Barta's bound for the XXZ model on a triangulated polyhedron with 18 vertices

For 18 spins 1/2, H = Σ (−SᵢˣSⱼˣ − SᵢʸSⱼʸ − 0.5 SᵢᶻSⱼᶻ) over 48 bonds: the path 1–2–…–18, 1–3, 1–7, 2–5, 2–7, 2–10, 2–11, 3–5, 3–6, 3–7, 4–6, 5–9, 5–10, 6–8, 6–9, 7–11, 8–11, 8–12, 8–14, 9–14, 9–15, 10–15, 10–18, 11–18, 12–14, 12–16, 12–18, 13–16, 14–16, 15–17, 15–18, 16–18. Bound the lowest energy E with total Sᶻ = 0, and the step from E to the lowest energy with Sᶻ = 1.

Bounds are rounded outwards (lower ones down, upper ones up) unless marked “about”, and the stars' minima are rounded down. Errors and the step's range come from the printed bounds.

Every exchange element is −1/2, though the graph has odd loops, so E ≥ min Hψ/ψ for any ψ > 0 on the 48,620 configurations with 9 spins down. If a counts antiparallel bonds, ψ = 1 has Hψ/ψ = −6 − 0.25a. As a is at most 32 and averages 48×2×9×9/(18×17) = 432/17, −14 ≤ E ≤ −12.352.

Take ψ = tᵃ with t = 1.04. Exchanging an antiparallel bond's spins adds −½t^(the change in a) to the diagonal energy. The worst configuration at 12 of the 22 values of a:
a | configurations | down spins of the worst | Hψ/ψ
32 | 96 | {1,2,4,6,8,10,12,15,16} | 2 − ½(8t⁻¹ + 24t⁻²) ≥ −12.941
30 | 2140 | {2,3,6,7,10,12,14,15,16} | 1.5 − ½(3t + 10 + 6t⁻¹ + 10t⁻² + t⁻³) ≥ −13.012
29 | 4176 | {2,3,4,7,10,12,14,15,16} | 1.25 − ½(4t² + 3t + 9 + 5t⁻¹ + 6t⁻² + 2t⁻³) ≥ −13.040
28 | 5884 | {2,4,6,7,10,11,13,15,16} | 1 − ½(4t² + 4t + 12 + 4t⁻¹ + 4t⁻²) ≥ −13.016
26 | 6504 | {2,4,7,9,10,11,13,14,15} | 0.5 − ½(t⁴ + t³ + 9t² + 3t + 7 + 3t⁻¹ + t⁻² + t⁻³) ≥ −12.924
24 | 5016 | {1,4,8…12,14,15} | −½(5t⁴ + 2t³ + 6t² + 3t + 4 + 4t⁻¹) ≥ −12.778
22 | 3004 | {1,4,6,7,8,9,14,15,16} | −0.5 − ½(2t⁶ + 8t⁴ + 2t³ + 2t² + 2t + 2 + 4t⁻¹) ≥ −12.615
20 | 1336 | {1,2,3,5,9,10,13,14,15} | −1 − ½(4t⁶ + 6t⁴ + 4t³ + 4t² + 2t) ≥ −12.494
18 | 432 | {1,3,4,6,7,8,9,14,15} | −1.5 − ½(4t⁶ + 6t⁴ + 2t³ + 4t² + 2t) ≥ −11.869
16 | 128 | {3,4,5,6,8,9,12,13,14} | −2 − ½(8t⁶ + 4t⁴ + 2t³ + 2t²) ≥ −11.608
14 | 44 | {2,3,5…11} | −2.5 − ½(8t⁶ + 4t³ + 2t) ≥ −10.852
12 | 4 | {1…8,10} | −3 − ½(8t⁴ + 4t⁻²) ≥ −9.529
The other values of a give at least −13.009, so E ≥ −13.040. Raising t worsens the row a = 28, and lowering it a = 29. Numerically, those values of a hold 16% and 13% of the true state's weight.

For comparison, a star of d bonds with Sᶻ = m has its lowest level at −Δ/4 − ½√((d+1)²/4 + (Δ² − 1)m²) if |m| ≤ (d − 1)/2, where Δ = −0.5 is the zz coupling. Its polarized states, at Δd/4, lie higher. H is half the sum of the stars of 3 and 6 bonds around every site, with the minima 0.125 − 4/4 and 0.125 − ½√(3.5² − 0.75×0.5²), so E ≥ ½(−4×0.875 − 14×1.612) = −13.034.

The eigenvector certifies −12.52049 ≤ E ≤ −12.52048. Barta's and Rayleigh's bounds, each optimized, with parameters counted after symmetry and errors relative to that upper end:
  tᵃ (1 parameter, 0.1 s): −13.028 (4.1%) and −12.485 (0.28%)
  a factor per bond (8 parameters, 0.3 s): −12.877 (2.8%) and −12.497 (0.19%)
  + pairs at distance 2 (20 parameters, 0.7 s): −12.592 (0.57%) and −12.52032 (0.0013%)
  + all pairs (24 parameters, 0.8 s): −12.572 (0.41%) and −12.52041 (<0.001%)
Rayleigh's best t is about 1.065, and at its unrounded value Barta's bound is about −13.5.

With 8 spins down, such functions give [−12.5, −12.44193]. So by them alone the step lies between −12.5 + 12.52041 = 0.02041 and −12.44193 + 12.572 = 0.13007. That sector's eigenvector certifies [−12.44200, −12.44199], and the two eigenvectors narrow the difference to [0.07848, 0.0785].